Two strictly correlated electrons in a dot of 7 squares

In the continuous plane, the density ρ is constant on unit squares, listed with their lowest corners: A (0,0) 0.15, B (1,0) 0.2, C (2,0) 0.2, D (0,1) 0.25, E (1,1) 0.3, F (2,1) 0.35, G (2,2) 0.55. Pairs at distance d repel with w = 1/d. V is the least mean repulsion of any plan, a joint distribution of the 2 positions with density ρ.

Bounds on V are rounded outwards (lower ones down, upper ones up). Gaps come from the printed numbers.

With ∫rρ = (3.7, 3) and ∫r²ρ ≈ 14.03, the mean d² of a pair is at most about 2(14.03 − 22.69/2) = 5.37, which would need a fixed centre of mass. As w is falling and convex in d², V ≥ 0.431.

A plan on cell centres becomes a continuous one, with the same distances, when all particles slide together across their cells. This one gives V ≤ 0.539:
probability | cells | d² | repulsion, rounded
0.1 | AF | 5 | 0.447
0.05 | AG | 8 | 0.354
0.2 | BG | 5 | 0.447
0.1 | CE | 2 | 0.707
0.1 | CG | 4 | 0.500
0.25 | DF | 4 | 0.500
0.2 | EG | 2 | 0.707

For a lower bound, take any plan and round each coordinate up or down at random, independently and without bias, to a mesh of spacing h. That adds a variance of h²/6 on average, so if w″ ≤ κ the repulsion rises by at most κh²/6 for each pair and axis, or κh²/3 in all. Lowering 1/d to (3c² − d²)/(2c³) for d < c makes κ = 2/c³. Whatever the plan, each cell's weight goes equally to its corners, giving node occupations m. So for any potential u on the nodes, the rounded plan costs at least the mesh bound, Σmu + min(repulsion − Σu), minimized over all their configurations. For h = 1 and c = 2.3, with an optimal u rounded:
y = 0, x = 0, 1, 2, 3: m = 0.0375, 0.0875, 0.1, 0.05; u = 0, 0.093, 0.11, 0.041
y = 1, x = 0, 1, 2, 3: m = 0.1, 0.225, 0.2625, 0.1375; u = 0.056, 0.186, 0.258, 0.134
y = 2, x = 0, 1, 2, 3: m = 0.0625, 0.1375, 0.3, 0.225; u = 0.045, 0.175, 0.216, 0.123
y = 3, x = 2, 3: m = 0.1375, 0.1375; u = 0.086, 0.03
Rounded down, Σmu is 0.2900 and the minimum is 0.1361, with particles at (2, 1) and (2, 1).

Finer meshes, with upper bounds from sliding plans across cells of side h (the best of which stands for V in gap/V), give
h | nodes | c | mesh bound | κh²/3, rounded up | V ≥ | V ≤ | gap/V | time
1 | 14 | 2.3 | 0.426 | 0.055 | 0.371 | 0.539 | 35% | 0.02 s
1/2 | 41 | 2.1 | 0.457 | 0.018 | 0.439 | 0.490 | 11% | 0.02 s
1/3 | 82 | 2 | 0.4651 | 0.0093 | 0.4558 | 0.4829 | 5.7% | 0.03 s
1/4 | 137 | 1.9 | 0.4699 | 0.0061 | 0.4638 | 0.4792 | 3.2% | 0.05 s
1/6 | 289 | 1.9 | 0.4709 | 0.0027 | 0.4682 | 0.4774 | 1.9% | 0.2 s
1/8 | 497 | 1.9 | 0.4714 | 0.0016 | 0.4698 | 0.4767 | 1.4% | 0.4 s

Averages over the finest plan (uncertified):
one electron in | its partner's position | distance
A, around (0.5, 0.5) | (2.3, 1.9) | 2.3
B, around (1.5, 0.5) | (2.4, 2.4) | 2.2
C, around (2.5, 0.5) | (1.8, 2.2) | 2.0
D, around (0.5, 1.5) | (2.6, 1.5) | 2.2
E, around (1.5, 1.5) | (2.7, 1.7) | 1.9
F, around (2.5, 1.5) | (0.6, 1.4) | 2.2
G, around (2.5, 2.5) | (1.6, 0.8) | 2.1